Building Bazley's bound for ¹Σ⁺, ³Σ⁺ and ³Π in LiH₂³⁺ (line, R = 0.8 bohr)

Two electrons move in the continuum around fixed nuclei: Li, H(1) and H(2) lie on a line in that order, with spacing R, where R = 0.8. In atomic units Ĥ = h₁ + h₂ + 1/r₁₂, with h = −∇²/2 − 3/r_Li − 1/r_H(1) − 1/r_H(2). Energies omit the nuclear repulsion, 1/0.8 + 3/0.8 + 3/1.6 = 6.875. The point group is C∞v, of whose rotations about the z axis only multiples of 45° are used to sort the states. In each of the sectors ¹Σ⁺ (totally symmetric), ³Σ⁺ and ³Π (transforming like x), the levels are E₀ ≤ E₁ ≤ …, with each multiplet counted once. Which configurations carry the lower bound on E₀?

Bounds are rounded outwards (lower ones down, upper ones up). Gaps and percentages come from the printed numbers.

The states of h below −0.6 are counted by the eigenvalues above 1 of its Birman–Schwinger kernel. Expanding that in 1950 Sturmians, with a bound on the rest, shows that eigenvalue number 31 is at most 0.965, so there are only 30: 10×σ + 6×π + 3×δ + φ. Gaussian orbitals |i⟩ approximate those, and 4×σ + 2×π more, marked °, allow for correlation. Bounds on their residuals prove h ≥ Σ eᵢ|i⟩⟨i| − 0.6(1 − P), where P projects on all 38. These are the main ones used below, with their radius about the centre of charge, their mean inverse distance from each kind of centre (which shows where they sit) and their e:

orbital | √⟨r²⟩ | ⟨1/r_Li⟩ | ⟨1/r_H(1)⟩ | ⟨1/r_H(2)⟩ | e
1σ | 0.689 | 2.95 | 1.39 | 0.68 | −6.439
2σ | 1.10 | 1.09 | 1.52 | 1.37 | −3.474
1π | 1.41 | 0.91 | 0.86 | 0.63 | −2.437
3σ | 1.89 | 0.85 | 0.69 | 0.49 | −2.119
4σ | 1.9 | 0.73 | 0.75 | 0.91 | −1.676
5σ | 2.6 | 0.52 | 0.57 | 0.54 | −1.427
2π | 2.3 | 0.55 | 0.56 | 0.57 | −1.411
3π | 3.2 | 0.45 | 0.44 | 0.36 | −1.179
6σ | 3.7 | 0.42 | 0.37 | 0.29 | −1.059
7σ | 4.1 | 0.37 | 0.37 | 0.43 | −0.888
6π | 5.5 | 0.27 | 0.26 | 0.23 | −0.692
10σ | 6.2 | 0.25 | 0.23 | 0.19 | −0.635
11σ° | 2.1 | 1.59 | 1.16 | 1.38 | −0.321
12σ° | 2.3 | 1.18 | 1.69 | 1.06 | −0.130
8π° | 2.4 | 1.31 | 0.97 | 0.57 | −0.016
13σ° | 2.3 | 2.22 | 1.03 | 0.56 | 0.207

Without repulsion a configuration has its bare energy, the sum of its e. A state with an electron outside P is only known to lie above −6.439 − 0.6 = −7.039, a ceiling on every bound from these orbitals. Bazley's projection restores part of the repulsion: by Cauchy–Schwarz, 1/r₁₂ is at least the operator that is (Q r₁₂ Q)⁻¹ on a set Q of configurations and 0 elsewhere, so that replacement lowers every level. A bound is set either by an eigenvalue of the matrix inside Q or by something left outside. Q starts from the lowest configuration. Each later step adds the lowest one outside if that holds the bound down, and otherwise the one that gains most at that step. The first few give a certificate: with their bare energies D on a diagonal and a rounded matrix M ≥ Q r₁₂ Q, completing squares in D + M⁻¹ − x leaves as many negative ones as there are eigenvalues below x. That is done with the exact M⁻¹ and shown rounded, without terms under 0.0005, and rounding M and x can leave it a little below the table's row for the same configurations. The conclusions use each table's last row, and not these short certificates.

¹Σ⁺ has 14·15/2 (σ⊗σ) + 8·9/2 (π⊗π) + 3·4/2 (δ⊗δ) + 1·2/2 (φ⊗φ) = 148 configurations. From above, 256 correlated Gaussians give −11.1630, which leaves 1.7150 to recover from bare (1σ)².

added to Q | its bare energy | bound set by | E₀ ≥ | recovered
(1σ)² | −6.439 − 6.439 = −12.878 | Q's matrix | −11.509 | 79.8%
1σ 3σ | −6.439 − 2.119 = −8.558 | Q's matrix | −11.480 | 81.5%
1σ 13σ° | −6.439 + 0.207 = −6.232 | Q's matrix | −11.457 | 82.9%
1σ 2σ | −6.439 − 3.474 = −9.913 | Q's matrix | −11.437 | 84.0%
1σ 6σ | −6.439 − 1.059 = −7.498 | Q's matrix | −11.424 | 84.8%
1σ 10σ | −6.439 − 0.635 = −7.074 | Q's matrix | −11.408 | 85.7%
1σ 4σ | −6.439 − 1.676 = −8.115 | Q's matrix | −11.402 | 86.1%
all 148 |  | Q's matrix | −11.286 | 92.8%

For the first three, with x = −11.459:

rows of M | rows of M⁻¹, to four decimals | diagonal of D + M⁻¹ − x
0.731  −0.175  −0.121 | 1.4306  0.1687  0.1343 | 0.0116
−0.175  1.694  −0.264 | 0.1687  0.6256  0.1145 | 3.5266
−0.121  −0.264  1.621 | 0.1343  0.1145  0.6456 | 5.8726

The quadratic form is about 5.873(v₃ + 0.023v₁ + 0.019v₂)² + 3.524(v₂ + 0.047v₁)² + 0.0007v₁². Outside Q nothing is below 1σ 2σ at −9.913, so E₀ ≥ −11.459, against the table's −11.457.

³Σ⁺ has 14·13/2 (σ⊗σ) + 8·7/2 (π⊗π) + 3·2/2 (δ⊗δ) = 122 configurations. From above, 256 correlated Gaussians give −9.1208, which leaves 0.7922 to recover from bare 1σ 2σ.

added to Q | its bare energy | bound set by | E₀ ≥ | recovered
1σ 2σ | −6.439 − 3.474 = −9.913 | Q's matrix | −9.205 | 89.4%
1σ 4σ | −6.439 − 1.676 = −8.115 | Q's matrix | −9.192 | 91.0%
2σ 3σ | −3.474 − 2.119 = −5.593 | Q's matrix | −9.184 | 92.0%
1σ 5σ | −6.439 − 1.427 = −7.866 | Q's matrix | −9.180 | 92.5%
1σ 12σ° | −6.439 − 0.130 = −6.569 | Q's matrix | −9.176 | 93.0%
1σ 11σ° | −6.439 − 0.321 = −6.760 | Q's matrix | −9.173 | 93.4%
1σ 7σ | −6.439 − 0.888 = −7.327 | Q's matrix | −9.168 | 94.0%
all 122 |  | Q's matrix | −9.132 | 98.6%

For the first three, with x = −9.185:

rows of M | rows of M⁻¹, to four decimals | diagonal of D + M⁻¹ − x
1.411  −0.267  −0.206 | 0.7360  0.0941  0.0649 | 0.0080
−0.267  2.050  0.057 | 0.0941  0.5002  −0.0041 | 1.5702
−0.206  0.057  2.252 | 0.0649  −0.0041  0.4501 | 4.0421

The quadratic form is about 4.042(v₃ + 0.016v₁ − 0.001v₂)² + 1.570(v₂ + 0.060v₁)² + 0.0013v₁². Outside Q nothing is below 1σ 3σ at −8.558, so E₀ ≥ −9.185, against the table's −9.184.

³Π has 14·8 (σ⊗π) + 8·3 (π⊗δ) + 3·1 (δ⊗φ) = 139 configurations. From above, 256 correlated Gaussians give −8.1189, which leaves 0.7571 to recover from bare 1σ 1π.

added to Q | its bare energy | bound set by | E₀ ≥ | recovered
1σ 1π | −6.439 − 2.437 = −8.876 | Q's matrix | −8.198 | 89.6%
1σ 3π | −6.439 − 1.179 = −7.618 | Q's matrix | −8.185 | 91.3%
1σ 8π° | −6.439 − 0.016 = −6.455 | Q's matrix | −8.177 | 92.3%
1σ 6π | −6.439 − 0.692 = −7.131 | Q's matrix | −8.169 | 93.4%
1π 3σ | −2.437 − 2.119 = −4.556 | Q's matrix | −8.163 | 94.2%
1σ 2π | −6.439 − 1.411 = −7.850 | Q's matrix | −8.161 | 94.4%
2σ 2π | −3.474 − 1.411 = −4.885 | Q's matrix | −8.159 | 94.7%
all 139 |  | Q's matrix | −8.135 | 97.9%

For the first three, with x = −8.177:

rows of M | rows of M⁻¹, to four decimals | diagonal of D + M⁻¹ − x
1.474  −0.366  −0.166 | 0.7134  0.1005  0.0888 | 0.0144
−0.366  2.974  −0.425 | 0.1005  0.3620  0.0940 | 0.9210
−0.166  −0.425  1.815 | 0.0888  0.0940  0.5811 | 2.3031

The quadratic form is about 2.303(v₃ + 0.039v₁ + 0.041v₂)² + 0.917(v₂ + 0.106v₁)² + 0.0007v₁². Outside Q nothing is below 1σ 2π at −7.850, so E₀ ≥ −8.177.

Taking out of the full Q every configuration with an orbital of one symmetry lowers the bounds by:

orbitals | ¹Σ⁺ | ³Σ⁺ | ³Π
σ | 1.592 (to bare (1σ)²) | 0.781 (to bare 1σ 2σ) | 0.741 (to bare 1σ 1π)
π | 0.039 | 0.007 | 0.741 (to bare 1σ 1π)
δ | under 0.001 | under 0.001 | 0.003
φ | under 0.001 | unused | under 0.001

The full bounds took 35 s. In the vector that attains each (uncertified), the slack comes from the projected repulsion and from replacing h by e. Those two parts reach from the unrounded bound up to that vector's own true energy, and so need not add up to the gap to the Gaussians' upper bound. That gap is also given relative to the ionization energy (the ion's ground energy, from a separate trial function, less this level's upper bound: −6.438 + 11.163 = 4.725 for ¹Σ⁺, −6.438 + 9.120 = 2.682 for ³Σ⁺, −6.438 + 8.118 = 1.680 for ³Π).

sector | leading weights | true − projected repulsion | ⟨h₁ + h₂⟩ − bare | gap
¹Σ⁺ | (1σ)² 0.980, 1σ 2σ 0.0094, 1σ 3σ 0.0044 | 1.6337 − 1.5064 = 0.1273 | 0.0113 | 0.1230 (2.6%)
³Σ⁺ | 1σ 2σ 0.986, 1σ 4σ 0.0059, 1σ 3σ 0.0030 | 0.7593 − 0.7511 = 0.0082 | 0.0053 | 0.0112 (0.42%)
³Π | 1σ 1π 0.969, 1σ 3π 0.017, 1σ 2π 0.0075 | 0.7108 − 0.6974 = 0.0134 | 0.0068 | 0.0161 (0.96%)